Three different atoms in a one-dimensional trap

Atoms A, B and C of masses 1, 3 and 6 move on a continuous line, each in a harmonic trap with ħ = ω = 1. Pairs repel by gδ(x − x′), with g(AB) = 10, g(AC) = 5 and g(BC) = 0.5. E is the lowest level of odd parity of the internal motion, without the centre of mass's ½.

Bounds are rounded outwards (lower ones down, upper ones up). Gaps come from the printed numbers.

In mass-scaled coordinates this is a plane oscillator, where a pair of reduced mass μ makes a δ line of strength γ = g√μ: 10√(3/4) = 8.6603 for AB, 5√(6/7) = 4.6291 for AC and 0.5√2 = 0.70711 for BC. Each ordering fills a wedge of angle φ, with cos²φ = (3/4) × (6/7)/1² = 9/14 (36.70°) for BAC, cos²φ = (3/4) × 2/3² = 1/6 (65.91°) for ABC and cos²φ = (6/7) × 2/6² = 1/21 (77.40°) for ACB. Free levels are 2, 2, 4, 4, 4, 4, 6, 6, …, and hard cores on all three pairs give 1 + 180°/77.40° in ACB, so 2 ≤ E ≤ 3.326.

In the free states with (1, 0) and (0, 1) quanta along and across AB, √π V = 8.6603 × [[1, 0], [0, 0]] + 4.6291 × [[9/14, 0.4792], [0.4792, 5/14]] + 0.70711 × [[1/6, −0.3727], [−0.3727, 5/6]] ≈ [[11.754, 1.955], [1.955, 2.243]], with eigenvalues 1.857 and 12.140, so first order estimates 2 + 1.857/√π = 3.048.

Weinstein weakens each line by letting it act on only n Hermite modes. With G their free resolvent, each negative eigenvalue of 1/γ + G(ε) is a level lifted above ε. Take ε = 2.51 and the mode x exp(−x²/2), which leaves 1.01 for the motion across. On one line G = Γ(−0.255)/2Γ(0.245) = −0.6523. Between lines whose directions differ by θ, √π G = Σⱼ C(2j, j) 4⁻ʲ cos²ʲ⁻¹θ (cos²θ − 2j sin²θ)/(2j + 2 − ε):
AB and AC, θ = 36.70°: √(9/14) × [−1/0.51 − (1/28)/1.49 − (297/1568)/3.49 − (1215/6272)/5.49 − 0.161/7.49 + …], so the whole series gives G = −0.9631
AB and BC, θ = 65.91°: √(1/6) × [−1/0.51 − (3/4)/1.49 − (19/96)/3.49 − (145/3456)/5.49 − 0.00823/7.49 + …], so G = −0.5827
AC and BC, θ = 180° − 77.40°: −√(1/21) × [−1/0.51 − (13/14)/1.49 − (79/1176)/3.49 − (85/21168)/5.49 − 0.000224/7.49 + …], so G = 0.3206.
On AB, AC and BC, 1/γ + G = [[0.1155 − 0.6523, −0.9631, −0.5827], [−0.9631, 0.2160 − 0.6523, 0.3206], [−0.5827, 0.3206, 1.4142 − 0.6523]], with eigenvalues −1.47, −0.019 and 1.28. Of two free levels under 2.51, none can stay, so E ≥ 2.51. At 2.56, [[−0.430, −0.885, −0.547], [−0.885, −0.329, 0.302], [−0.547, 0.302, 0.869]] lifts one of two, too few.

Rayleigh–Ritz with polynomials in each wedge's polar coordinates gives upper bounds. Gaps are relative to the shift from 2, about 0.524.
n | trial functions | lower | upper | gap | time
1 | 6 | 2.519 | 2.599 | 15% | 80 ms
2 | 18 | 2.5229 | 2.5256 | 0.52% | 80 ms
4 | 60 | 2.52371 | 2.52400 | 0.055% | 0.13 s
8 | 126 | 2.523898 | 2.523962 | 0.012% | 0.18 s
16 | 270 | 2.523943 | 2.523958 | 0.0029% | 0.38 s
32 | 432 | 2.5239545 | 2.5239578 | 0.00063% | 0.88 s
So 2.5239545 ≤ E ≤ 2.5239578. Eight modes give 2.279 without AB (whose trial ⟨V⟩ is 0.015), 2.229 without AC (whose trial ⟨V⟩ is 0.047) and 2.182 without BC (whose trial ⟨V⟩ is 0.259).

The same methods enclose the other low levels of this symmetry.
level | free | bounds (lower at n = 8) | all cores hard
second | 2 | [3.399639, 3.399685] | 1 + 180°/65.91° ≈ 3.731 in ABC
third | 4 | [4.46769, 4.46787] | 3 + 180°/77.40° ≈ 5.326 in ACB
fourth | 4 | [4.828564, 4.828568] | 1 + 360°/77.40° ≈ 5.651 in ACB
fifth | 4 | [5.259759, 5.259801] | 3 + 180°/65.91° ≈ 5.731 in ABC
sixth | 4 | [5.39543, 5.39560] | 1 + 180°/36.70° ≈ 5.905 in BAC

Scaling all couplings:
g(AB), g(AC), g(BC) | lower at n = 16 | upper
1, 0.5, 0.05 | 2.0915361 | 2.0915363
5, 2.5, 0.25 | 2.3313346 | 2.3313397
20, 10, 1 | 2.765822 | 2.765845
100, 50, 5 | 3.1983874 | 3.1983975